The four lowest ⁴P° levels of Fe²³⁺, by Lehmann's method

Fe²³⁺ has three electrons around a clamped point nucleus of charge Z = 26. In the continuum, H = Σᵢ(pᵢ²/2 − 26/rᵢ) + Σᵢ<ⱼ 1/rᵢⱼ hartree. The sector ⁴P° has spin 3/2, L = 1 and odd parity, with multiplets at E₁ ≤ E₂ ≤ …. Enclose E₁, E₂, E₃ and E₄.

Bounds and ranges are rounded outwards (lower ends down, upper ends up), with c and η rounded up. Gaps and the last table's ranges come from the printed numbers.

For a large nuclear charge Z, first-order perturbation theory gives:
order as Z → ∞ | configuration | energy | at Z = 26
1 | 1s2s2p | −(3/4)Z² + 0.5465Z | −492.79
2 | 96.3% 1s2s3p, 2.5% 1s2p3d and 1.2% 1s2p3s | −(49/72)Z² + 0.3772Z | −450.25
3 | 96.9% 1s2p3s, 2.4% 1s2p3d and 0.7% 1s2s3p | −(49/72)Z² + 0.4026Z | −449.59
4 | 95.1% 1s2p3d, 3.0% 1s2s3p and 1.9% 1s2p3s | −(49/72)Z² + 0.4449Z | −448.49
5 | 98.4% 1s2s4p, 1.0% 1s2p4d and 0.6% 1s2p4s | −(21/32)Z² + 0.2999Z | −435.83

Lehmann's method needs a proved count of the ⁴P° levels below some ρ. Bazley's inequality 1/r₁₂ ≥ P(P r₁₂ P)⁻¹P gives solvable Hamiltonians below H, where P projects on pairs from a set of hydrogenic and compact Slater-type orbitals. All omitted orbitals of each l are lowered to the first of them (marked ≥) and feel no repulsion, so the lowest state that uses one is infinitely degenerate, and caps every bound.
orbitals | states | cap (core + omitted orbitals) | E₁ ≥ | E₂ ≥ | E₃ ≥ | E₄ ≥ | E₅ ≥
no repulsion | – | – | −507 | −460.056 | −460.056 | −460.056 | −443.625
1s–4s, 2p–4p, 3d–4d | 66 | ³S + ≥5p at −431.662 | −494.414 | −451.469 | −450.870 | −449.908 | −436.899
1s–5s, 2p–5p, 3d–4d + 5 compact | 414 | ³P° + ≥5d at −430.290 | −493.166 | −450.527 | −449.901 | −449.107 | −436.075
1s–5s, 2p–5p, 3d–4d + 25 compact | 4464 | ³P° + ≥5d at −430.236 | −493.056 | −450.442 | −449.795 | −448.790 | −435.973
1s–8s, 2p–8p, 3d–4d + 25 compact | 6885 | ³P° + ≥5d at −430.236 | −493.056 | −450.442 | −449.794 | −448.790 | −435.972

From above, 600 Gaussians exp(−Σ aᵢⱼ rᵢ·rⱼ) times one component of a vector u, with u linear in the rᵢ, projected on ⁴P°, give E₁ ≤ −493.03481, E₂ ≤ −450.43049, E₃ ≤ −449.7795 and E₄ ≤ −448.7626. E₁ and E₂ are at least 42 apart; E₂ and E₃ are at least 0.63 apart; E₃ and E₄ are at least 0.98 apart; E₄ and E₅ are at least 12 apart. So exactly four levels lie below ρ = −435.972.

If (H − x)(H − ρ)/(H + c) is negative on a j-dimensional trial space, with H + c > 0, at least j levels lie between x and ρ. For normalized Ritz vectors ψᵢ with values Uᵢ, the inverse is needed only on Rᵢ = (H − Uᵢ)ψᵢ, and only from above (Goerisch). Split H into kinetic and potential energy, T + V. In this sector H ≥ −493.056, so a dilation gives 0.75T + V ≥ −493.056/0.75. Hence H + c ≥ 0.25(T + 40) for c = 668 ≥ 0.25 × 40 + 493.056/0.75. Heat kernels then give a matrix η ≥ ⟨Rᵢ,(T + 40)⁻¹Rⱼ⟩. As (ρ + c)/0.25 ≤ 929, level i loses about 929ηᵢᵢ/(ρ − Uᵢ) while that is well below the spacings. Otherwise a higher vector's loss can drag down the levels beneath it. The proved bounds solve the whole 4×4 problem, in ball arithmetic.
25 Gaussians (1.1 s): U = −492.378, −449.556, −448.856, −435.147. The last isn't below ρ, so this count gives no lower bound.
80 Gaussians (4.2 s):
  U₁ = −492.975, ‖R₁‖² = 16200, η₁₁ = 0.0501, proved E₁ ≥ −493.796
  U₂ = −450.362, ‖R₂‖² = 18700, η₂₂ = 0.0629, proved E₂ ≥ −458.33
  U₃ = −449.700, ‖R₃‖² = 28600, η₃₃ = 0.0731, proved E₃ ≥ −454.75
  U₄ = −448.611, ‖R₄‖² = 21500, η₄₄ = 0.132, proved E₄ ≥ −453.66
250 Gaussians (29 s):
  U₁ = −493.0337, ‖R₁‖² = 4070, loss ≈ 929 × 0.00120/57.1 = 0.020, proved E₁ ≥ −493.0532
  U₂ = −450.428, ‖R₂‖² = 4780, loss ≈ 929 × 0.00216/14.5 = 0.14, proved E₂ ≥ −450.569
  U₃ = −449.777, ‖R₃‖² = 4060, loss ≈ 929 × 0.00239/13.8 = 0.16, proved E₃ ≥ −449.940
  U₄ = −448.757, ‖R₄‖² = 5200, loss ≈ 929 × 0.00549/12.8 = 0.40, proved E₄ ≥ −449.153
600 Gaussians (160 s):
  U₁ = −493.03481, ‖R₁‖² = 1240, loss ≈ 929 × 9.50×10⁻⁵/57.1 = 0.0015, proved E₁ ≥ −493.03636
  U₂ = −450.43049, ‖R₂‖² = 1430, loss ≈ 929 × 1.41×10⁻⁴/14.5 = 0.0090, proved E₂ ≥ −450.43956
  U₃ = −449.7795, ‖R₃‖² = 1440, loss ≈ 929 × 1.70×10⁻⁴/13.8 = 0.011, proved E₃ ≥ −449.7910
  U₄ = −448.7626, ‖R₄‖² = 1660, loss ≈ 929 × 4.94×10⁻⁴/12.8 = 0.036, proved E₄ ≥ −448.7984

Lower bounds with 600 Gaussians, and gaps relative to binding energies of about 75.4, 32.8, 32.1 and 31.1:
method | E₁ | E₂ | E₃ | E₄
comparison Hamiltonian | −493.056 (0.028%) | −450.442 (0.035%) | −449.794 (0.045%) | −448.790 (0.088%)
Lehmann without the weight 1/(H + c) | −585.2 (122%) | −557 (325%) | −540.8 (284%) | −514.4 (211%)
one vector, ρ = the next comparison level | −493.03675 (0.0026%) | −450.624 (0.59%) | −449.929 (0.47%) | −448.7984 (0.12%)
one vector, ρ = the bound just proved for the level above | −493.03676 (0.0026%) | −450.676 (0.75%) | −449.931 (0.47%) | −448.7984 (0.12%)
all four vectors together | −493.03636 (0.0021%) | −450.43956 (0.028%) | −449.7910 (0.036%) | −448.7984 (0.12%)
For E₁, moving ρ from −450.442 to −435.972 by including the higher vectors narrows the gap by a factor of 1.3.

The ⁴P° continuum starts at the lowest ³S level of Fe²⁴⁺, which a separate calculation puts in [−417.6616, −417.6614]. The best enclosures follow, with each binding energy also written as 288/ν². The last two columns are the trial states', and uncertified.
i | Eᵢ | Eᵢ − E₁ | binding | ν | ⟨Σrᵢ⟩ | repulsion
1 | [−493.03636, −493.03481] | 0 | [75.3732, 75.3750] | [1.954711, 1.954735] | 0.497 | 13.72
2 | [−450.43956, −450.43049] | [42.595, 42.606] | [32.7688, 32.7782] | [2.96417, 2.96460] | 0.800 | 9.442
3 | [−449.7910, −449.7795] | [43.243, 43.257] | [32.117, 32.130] | [2.99392, 2.99454] | 0.799 | 10.08
4 | [−448.790, −448.7626] | [44.244, 44.274] | [31.101, 31.129] | [3.0416, 3.0431] | 0.697 | 11.02